Building a superpotential for a sum of two powers, one function at a time

In the continuum in three dimensions, H = −∇² + V(r) (ħ = 1, mass ½), with V(r) = r² + 15r^(3/2). Bound the lowest level E with ℓ = 3 and with ℓ = 6 by factorizing H. Errors are relative to the kinetic energy.

Bounds are rounded outwards (lower ones down, upper ones up). Errors come from the printed numbers, unless stated otherwise.

For ℓ = 3 and any φ(r), let A = d/dr − 4/r + φ. On reduced radial functions H = A†A + L, where L = V + φ′ + 8φ/r − φ², so E ≥ inf L (Barta), as A†A ≥ 0. If the solution of Au = 0 has a finite norm and energy, it gives the upper bound ⟨L⟩. Maximizing inf L is a convex problem. Of 34 candidate terms, each step adds the one that does best and can be rounded and proved in interval arithmetic, with near ties going to the shorter formula. A few of the others, picked by rank, are compared with it, using unrounded and uncertified optima. The tables give each step's bounds, L at a few radii, and the time to round and prove the lower bound. Errors are measured from the middle of the node count's interval.

1. Alone, r e^(−0.2r) leaves an error of 2.6%. Using r/√(4 + r²) instead would make it 1.2 times as large, and using r^(3/4) instead would make it 1.2 times as large. With φ = 4.2r e^(−0.2r), L = 15r^(3/2) + r² + 37.8e^(−0.2r) − 0.84r e^(−0.2r) − 17.64r²e^(−0.4r) ≥ 34.35, tightest at r ≈ 1.1.
2. Adding r/(4 + r²) removes 95% of the error. That gain would be 96% as large with r e^(−0.25r²), under 1% with √(5 + r) and under 1% with a constant. With φ = 6.05r e^(−0.2r) − 7.598r/(4 + r²), L = 15r^(3/2) + r² + 54.45e^(−0.2r) − 1.21r e^(−0.2r) − 36.6025r²e^(−0.4r) − 68.382/(4 + r²) + 91.9358r²e^(−0.2r)/(4 + r²) − 42.533604r²/(4 + r²)² ≥ 34.728, tightest at r ≈ 0.93 and 1.5.
3. Adding r e^(−4r²) removes 58% of the error. That gain would be 75% as large with r, under 1% with √(5 + r) and under 1% with a constant. With φ = 6.04r e^(−0.2r) − 7.566r/(4 + r²) − 0.13r e^(−4r²), φ′ = 1.208(5 − r)e^(−0.2r) + 7.566(2 + r)(r − 2)/(4 + r²)² + 0.13(8r² − 1)e^(−4r²) and L ≥ 34.7385, tightest at r ≈ 0.53, 0.90 and 1.4.

A validated node count gives 34.74615 < E < 34.74616, with a kinetic energy near 15.1.
step | lower | error | upper | error | L(0.5) | L(0.84) | L(1.1) | L(1.4) | L(2) | time
1 | 34.35 | 2.6% | u ∉ L² | – | 35.77 | 34.72 | 34.36 | 34.74 | 38.93 | 10 ms
2 | 34.728 | 0.12% | u ∉ L² | – | 34.997 | 34.734 | 34.735 | 34.731 | 35.124 | 40 ms
3 | 34.7385 | 0.051% | u ∉ L² | – | 34.7391 | 34.7388 | 34.7412 | 34.7387 | 35.165 | 70 ms

Refitting without one term multiplies the final unrounded error by 160 (r e^(−0.2r)), 49 (r/(4 + r²)) and 2.3 (r e^(−4r²)). At step 3 the dual optimum (uncertified), the lowest-energy distribution that these terms can't rule out, puts probabilities 0.04, 0.48 and 0.48 at r ≈ 0.530, 0.888 and 1.41. Its ⟨r⟩ ≈ 1.12 and ⟨V⟩ ≈ 19.7 compare with the true 1.13 and 19.7.

For ℓ = 6, L = V + φ′ + 14φ/r − φ².

1. Alone, r^(3/4) leaves an error of 1.9%. Using r e^(−0.2r) instead would make it 1.4 times as large, and using r e^(−0.04r²) instead would make it 1.5 times as large. With φ = 3.5r^(3/4), L = 51.625/r^(1/4) + 2.75r^(3/2) + r² ≥ 53.94, tightest at r ≈ 1.5. Here u = r⁷ exp(−2r^(7/4)).
2. Adding r/√(0.25 + r²) removes 99% of the error. That gain would be 99% as large with r/(1 + r²). With φ = 4.255r^(3/4) − 1.0558r/√(0.25 + r²), L = 62.76125/r^(1/4) − 3.105025r^(3/2) + r² − 15.837/√(0.25 + r²) + 8.984858r^(7/4)/√(0.25 + r²) − 1.11471364r²/(0.25 + r²) + 1.0558r²/(0.25 + r²)^(3/2) ≥ 54.3899, tightest at r ≈ 1.1 and 1.7. Here u = r⁷ exp(1.0558√(0.25 + r²) − 851r^(7/4)/350).
3. Adding r e^(−r²) removes 59% of the error. That gain would be 95% as large with r/(25 + r²). With φ = 4.285r^(3/4) − 1.105r/√(0.25 + r²) + 0.042r e^(−r²), φ′ = 3.21375/r^(1/4) − 2.21/(1 + 4r²)^(3/2) + 0.042(1 − 2r²)e^(−r²) and L ≥ 54.3925, tightest at r ≈ 1.2 and 1.8.

A validated node count gives 54.3942902 < E < 54.3942904, with a kinetic energy near 23.7.
step | lower | error | upper | error | L(0.8) | L(1.2) | L(1.5) | L(1.8) | L(2) | time
1 | 53.94 | 1.9% | 54.414 | 0.083% | 57.19 | 54.38 | 53.95 | 54.45 | 55.19 | 10 ms
2 | 54.3899 | 0.019% | 54.3942967 | 0.000027% | 54.4412 | 54.3920 | 54.3916 | 54.3915 | 54.4037 | 80 ms
3 | 54.3925 | 0.0076% | 54.3942926 | 9.7×10⁻⁶% | 54.4607 | 54.3928 | 54.3932 | 54.3926 | 54.3934 | 0.1 s

At step 3 the dual optimum (uncertified), the lowest-energy distribution that these terms can't rule out, puts probabilities 0.54 and 0.46 at r ≈ 1.25 and 1.83. Its ⟨r⟩ ≈ 1.52 and ⟨V⟩ ≈ 30.8 compare with the true 1.52 and 30.7.